Is there a gap in a four-state chain with the moves 01 ↔ 10 and 03 ↔ 21 ↔ 22?

Each site of an infinite chain has the states |0⟩, |1⟩, |2⟩, |3⟩, and H = Σhᵢ, where hᵢ acts on 2 consecutive sites as P₁ + P₂ + P₃, with orthogonal projectors on
P₁: |01⟩ − |10⟩
P₂: 2|03⟩ − 3|21⟩ − |22⟩
P₃: the span of |20⟩, |31⟩
Bound Δ, the infimum of the positive spectrum over all finite defects and domain walls between zero-energy states.

All bounds are rounded outwards (lower ones down, upper ones up).

The moves conserve the count N(1) + N(2) + 2N(3). Up to period 3, the repeating patterns on which no term acts are 0, 1, 3, 23, 023 and 233.

On 3 sites, h₁+h₂ splits the strings on which it acts into connected classes:
001 010 100 (and 1 more with this spectrum): [[1,−1,0], [−1,2,−1], [0,−1,1]]/2, eigenvalues 0, 1/2, 3/2
003 021 022 (and 2 more with this spectrum): [[4,−6,−2], [−6,9,3], [−2,3,1]]/14, eigenvalues 0 (×2), 1
012 102: [[1,−1], [−1,1]]/2, eigenvalues 0, 1
013 103 121 122: [[7,−7,0,0], [−7,11,−6,−2], [0,−6,9,3], [0,−2,3,1]]/14, characteristic polynomial x²(7x² − 14x + 6), eigenvalues 0 (×2), (7 − √7)/7, (7 + √7)/7
020 (and 10 more with this spectrum): 1
030 201 210 220: [[4,0,−6,−2], [0,21,−7,0], [−6,−7,16,3], [−2,0,3,15]]/14, characteristic polynomial 28x⁴ − 112x³ + 143x² − 62x + 4, eigenvalues 0.0776, 0.795, 1.20, 1.92
031 032 203 211 212 221 222: [[18,0,0,−6,0,−2,0], [0,4,0,0,−6,0,−2], [0,0,18,0,0,−6,−2], [−6,0,0,9,0,3,0], [0,−6,0,0,9,0,3], [−2,0,−6,3,0,10,3], [0,−2,−2,0,3,3,2]]/14, characteristic polynomial x²(x − 1)(7x² − 14x + 4)(98x² − 196x + 79), eigenvalues 0 (×2), (7 − √21)/7, (14 − √38)/14, 1, (14 + √38)/14, …
301 310: [[1,−1], [−1,3]]/2, characteristic polynomial 2x² − 4x + 1, eigenvalues (2 − √2)/2, (2 + √2)/2

Lower bounds. Let εₘ be the least nonzero level of m consecutive terms with open ends. Terms more than 1 apart commute, so their products are ≥ 0, and ‖h‖ ≤ 1. Squaring the block and adding its translates, as Knabe did, then gives Δ ≥ (mεₘ − 1)/(m − 1), which no length below makes positive. A semidefinite program also looks for a γ for which H² − γH splits into positive m-term pieces and positive distant products, so Δ ≥ γ.
m | largest matrix | εₘ ≥ | in the class of | unknowns in the program | γ | seconds
2 | 7 | 0.0775 | 030 | 4 | fails (≈ −0.32) | 0.04
3 | 18 | 0.0412 | 0130 | 52 | fails (≈ −0.074) | 0.1
4 | 47 | 0.0269 | 01130 | 493 | fails (≈ −0.0047) | 0.6
5 | 123 | 0.0194 | 011130 | – | not run | 0.4

Upper bounds. H maps a finite defect in such patterns only to other shapes and positions of it, and any positive level among these is at least Δ (z is the Bloch phase per step, tried at ±1). A search of hundreds of defects for low levels gave these examples:
- …333 012 000… and …333 102 000… form a closed class, which stays in place. On it 2H = [[3,−1], [−1,5]]. Here the lowest level is (4 − √2)/2 ≤ 1.293.
- …333 111… cannot move. On it H = 1.
- …000 1 000… only hops, in steps of 1. On it 2H = 2 − z − z⁻¹. Its rank is 0 at z = 1 but 1 at z = −1. So a band rises continuously from zero, as about 0.50 times the squared change in wave number.

Hence Δ = 0, and no block of any length could give a positive bound.